A ground-state bootstrap for the XXZ chain in a longitudinal field

Each site n ∈ ℤ has a spin ½, with Pauli matrices Xₙ, Yₙ, Zₙ, and

H = Σₙ [XₙXₙ₊₁ + YₙYₙ₊₁ + 0.5 ZₙZₙ₊₁ − Zₙ].

Without a trial state, bound ⟨XₙXₙ₊₁⟩ and the energy per site, e, in every translation-invariant ground state.

Bounds are rounded outwards (lower ones down, upper ones up). Widths and percentages come from the printed bounds.

A ground state is stationary and no local operator A can lower its energy, so ⟨[H, A]⟩ = 0 and ⟨A†[H, A]⟩ ≥ 0. Here

[H, Xₙ] = 2i(−Yₙ − Yₙ₋₁Zₙ + 0.5Zₙ₋₁Yₙ + 0.5YₙZₙ₊₁ − ZₙYₙ₊₁),
[H, Yₙ] = 2i(Xₙ + Xₙ₋₁Zₙ − 0.5Zₙ₋₁Xₙ − 0.5XₙZₙ₊₁ + ZₙXₙ₊₁),
[H, Zₙ] = 2i(−Xₙ₋₁Yₙ + Yₙ₋₁Xₙ + XₙYₙ₊₁ − YₙXₙ₊₁).

A semidefinite program over locally translation-invariant density matrices on three spins gives only ⟨XₙXₙ₊₁⟩ ≥ −1. Each line adds one equation, or the real part of one inequality, rescaled and with its strings translated to the origin. It was picked for its gain and brevity, from up to 12 violated ones tried at that step. Its value at the previous optimum and the program's new bound follow. Any last steps that gained almost nothing are left out.
- A = X₁ − X₂ + iZ₁Y₂: ⟨5Z₁ + X₁X₂ − 7Y₁Y₂ − 5Z₁Z₂ − 2Y₁Y₃ − Z₁Z₃⟩ ≥ 3 (was −1.00), and now ⟨XₙXₙ₊₁⟩ ≥ −0.945.
- A = X₁Y₂: ⟨2X₁X₂ − 2Y₁Y₂ − X₁X₂Z₃ + 2X₁Z₂X₃ − 2Y₁Z₂Y₃ + Z₁Y₂Y₃⟩ = 0 (was −1.93), and now ⟨XₙXₙ₊₁⟩ ≥ −0.927.

Starting afresh from ⟨XₙXₙ₊₁⟩ ≤ 1:
- A = Y₁ − iZ₁X₂: ⟨2Z₁ − 4X₁X₂ − Y₁Y₂ − 2Z₁Z₂ − 2X₁X₃⟩ ≥ 2 (was −6.00), and now ⟨XₙXₙ₊₁⟩ ≤ 0.145.
- A = Z₁ − iX₁Y₂: ⟨2Z₁ − 4X₁X₂ − 4Y₁Y₂ + Z₁Z₂ − 2Y₁Y₃⟩ ≥ 2 (was −2.49), and now ⟨XₙXₙ₊₁⟩ ≤ 0.082.
- A = Y₂ − Y₁Z₂ + iZ₁X₂: ⟨2Z₁ − 12X₁X₂ − 4Y₁Y₂ − 6Z₁Z₂ − 2Z₁Z₃ + X₁X₂Z₃ + 4X₁Z₂X₃ − Y₁Y₂Z₃ − Z₁X₂X₃ + Z₁Y₂Y₃⟩ ≥ 2 (was −1.42), and now ⟨XₙXₙ₊₁⟩ ≤ 0.036.
- A = X₁Y₂: ⟨2X₁X₂ − 2Y₁Y₂ − X₁X₂Z₃ + 2X₁Z₂X₃ − 2Y₁Z₂Y₃ + Z₁Y₂Y₃⟩ = 0 (was 2.09), and now ⟨XₙXₙ₊₁⟩ ≤ 0.013.

Starting afresh from e ≤ 1.501:
- A = Y₂ − 2iX₁Z₂ + Y₁Z₂: ⟨24Z₁ − 26X₁X₂ − 18Y₁Y₂ − 12Z₁Z₂ − 8X₁X₃ − 2X₁Z₂X₃ + Y₁Y₂Z₃ + 2Y₁Z₂Y₃ + 9Z₁X₂X₃ + 8Z₁Y₂Y₃⟩ ≥ 16 (was −43.68), and now e ≤ 0.023.
- A = Z₁ − X₁X₂ − iX₁Y₂: ⟨10Z₁ − 6X₁X₂ − 14Y₁Y₂ − 4Z₁Z₂ − 4Y₁Y₃ − 2X₁Z₂X₃ + 5Y₁Y₂Z₃ − 2Y₁Z₂Y₃ − Z₁X₂X₃ + 2Z₁Z₂Z₃⟩ ≥ 8 (was −5.33), and now e ≤ −0.337.
- A = X₁ + iY₁: ⟨2Z₁ − X₁X₂ − Y₁Y₂ − Z₁Z₂⟩ ≥ 1 (was 0.24), and now e ≤ −0.499.

The state may be averaged over complex conjugation and over the Pauli strings that commute with H, which settles many equations. With the remaining ones that fit the window (for single strings A within it), and the inequalities of all A on k adjacent spins, the bounds are as follows. Widths are those of e, relative to the estimate |e| ≈ 1.59343 from the trial state below.

spins | k | equations | ⟨XₙXₙ₊₁⟩ | e | width / |e| | time
3 | 2 | 2 | −0.880 to −0.168 | −1.835 to −0.992 | 53% | 0.06 s
4 | 3 | 10 | −0.759 to −0.372 | −1.710 to −1.226 | 30% | 0.2 s
5 | 3 | 44 | −0.707 to −0.420 | −1.701 to −1.337 | 23% | 0.4 s
6 | 3 | 184 | −0.689 to −0.437 | −1.6442 to −1.350 | 18% | 7 s

A matrix-product state of bond dimension 32 has ⟨XₙXₙ₊₁⟩ = −0.6000 and proves e ≤ −1.59343. On six spins:

conditions | ⟨XₙXₙ₊₁⟩
equations only | −0.803 to 0.671
equations, k = 1 | −0.803 to 0.075
equations, k = 2 | −0.758 to −0.266
equations, k = 3 | −0.689 to −0.437
e ≤ −1.59343 only | −0.785 to −0.440
equations, k = 3, e ≤ −1.59343 | −0.679 to −0.528

The interval from commutators, of width 0.252, is 1.4 times narrower than the one from the trial energy, of width 0.345. On six spins positivity alone gives e ≥ −1.6451, and commutators raise that to −1.6442, closing about 2% of its gap to −1.59343. Without a trial state, the best bounds are −0.689 ≤ ⟨XₙXₙ₊₁⟩ ≤ −0.437 and −1.6442 ≤ e ≤ −1.350. They come from the first table's row for six spins. The programs' certificates are not printed.